²⁴Na in the d5/2–s1/2 shell model with pairing and quadrupole forces

²⁴Na is modelled as three protons and five neutrons outside an inert ¹⁶O core, in the finite basis of the orbits 0d5/2 and 1s1/2 at ε = 0 and 0.9 MeV. They interact only through isovector pairing of time-reversed states, with G = 0.5 MeV (so that a J = 0 pair in one orbit gains (j + ½)G), and the force −0.4 MeV·(r₁r₂/b²)² P₂(cos θ₁₂) between distinct nucleons, for oscillator orbitals of length b. Bound the ground-state energy E, the lowest of 388 levels.

After allowing for any numerical error, bounds are rounded outwards (lower ones down, upper ones up). Gaps come from the printed numbers.

Diagonal elements of the interaction V, in MeV:
d5/2–d5/2, J = 0…5: −2.62, −0.74, −0.11, 0.46, 0.56, −0.40
d5/2–s1/2, J = 2, 3: 0.16, −0.80 (T = 0) and −0.16, 0.80 (T = 1)
s1/2–s1/2, J = 0, 1: −0.50, 0
Between J = 0 pairs in d5/2, s1/2, V ≈ [−2.62, −2.25; −2.25, −0.50].

Average over all determinants of protons (d5/2)³, neutrons (d5/2)⁵. Pair counts times means of the unrounded V, isospin 0 then 1, are 8.75·(−0.160) + 19.25·0.124 for d5/2–d5/2. With Σε = 0, this centroid gives E ≤ 0.99.

H is the sum over 28 pairs of V + (ε₁ + ε₂)/7, whose lowest eigenvalues, with their (J, T), are at least −3.978 (0, 1), −1.410 (3, 0), −1.309 (1, 0) and −0.876 (2, 1). So E ≥ 28·(−3.978) ≥ −111.39. By Yang's bound one pair state holds at most 8·10/(2·16) = 5/2 pairs, so filling the multiplets gives E ≥ (15/2)·(−3.978) + (35/2)·(−1.410) + 3·(−1.309) ≥ −58.44.

Minimizing ⟨H⟩ over two-body density matrices that obey necessary conditions gives a lower bound. Coupled to good angular momentum, the matrix has 16 entries, with ⟨T²⟩ ≥ 2. D, Q and G require ⟨O†O⟩ ≥ 0 for O = aa, a†a† and a†a, and T1 and T2 require ⟨O†O + OO†⟩ ≥ 0 for a†a†a† and a†a†a, in blocks labelled by the rank and isospin of O. Where a row's optimum clearly violates a block not yet imposed, one is named. The last row gives up isospin averaging, to fix exactly Z = 3 valence protons.
conditions | blocks, largest size | E ≥ | gap | violated eigenvalue | time
D | 8, 2 | −111.38 | 1536% | G(1, 0): −3.2 | 10 ms
DQ | 16, 2 | −111.33 | 1535% | G(1, 0): −3.0 | 20 ms
DG | 20, 3 | −16.27 | 151% | Q(3, 0): −0.041 | 20 ms
DQG | 28, 3 | −15.99 | 147% | T2(7/2, 1/2): −0.23 | 30 ms
+T1 | 40, 6 | −12.04 | 90% | T2(3/2, 1/2): −0.074 | 50 ms
+T2 | 55, 18 | −10.87 | 73% | – | 0.1 s
+sharp Z | 62, 36 | −10.34 | 65% | – | 0.2 s
From above, Hartree–Fock (0.1 s) gives −3.27 and diagonalization (388 states, 30 ms) gives −5.88. So −10.34 ≤ E ≤ −5.88 MeV, with the lower bound from the +sharp Z row, whose own certificate isn't printed. Gaps to that upper bound are shares of 6.87 MeV, the trial state's gain below the centroid.

In the trial state, the DQG certificate's squares make up its gap of 10.11 MeV (G 83%, Q 16%, D 1%). Of its 12 G blocks, these matter most. Listed, from unrounded values, are the lowest eigenvalue at the DQ optimum, the MeV lost if the block is dropped, its squares' value in the trial state, and the main transitions in its leading square.
block | eigenvalue | loss | value | transitions
(1, 0) | −3.00 | 6.1 | 0.84 | 98% d5/2→d5/2
(3, 0) | −3.00 | 6.1 | 2.32 | 42% s1/2→d5/2, 34% d5/2→s1/2, 24% d5/2→d5/2
(1, 1) | −0.67 | 1.6 | 1.72 | 68% d5/2→d5/2, 32% s1/2→s1/2
(3, 1) | −0.67 | 1.4 | 2.91 | 41% s1/2→d5/2, 33% d5/2→s1/2, 26% d5/2→d5/2
(2, 0) | −3.00 | 0.47 | 0.39 | 53% s1/2→d5/2, 47% d5/2→s1/2
(5, 0) | −3.00 | 0.012 | 0.17 | 100% d5/2→d5/2

The orbits' occupations (uncertified), and the number of pairs in the fullest J = 0 isotriplet, with I the total spin:
optimum | d5/2 | s1/2 | pairs | ⟨I²⟩
DQ | 6.00 | 2.00 | 28.00 | −324.0
DQG | 6.15 | 1.85 | 3.25 | 0.0
+T1 | 6.79 | 1.21 | 3.20 | 0.0
+T2 | 6.93 | 1.07 | 2.73 | 0.4
Hartree–Fock | 6.94 | 1.06 | 1.19 | 13.3
diagonalization | 6.81 | 1.19 | 1.75 | 6.0

With ⟨H⟩ ≤ −5.88 added, the last rung proves that the lowest state has, on average, 4.58 to 7.83 nucleons in d5/2 and 0.17 to 3.42 in s1/2. So d5/2 holds at least 0.17 fewer than the 8 of simple filling.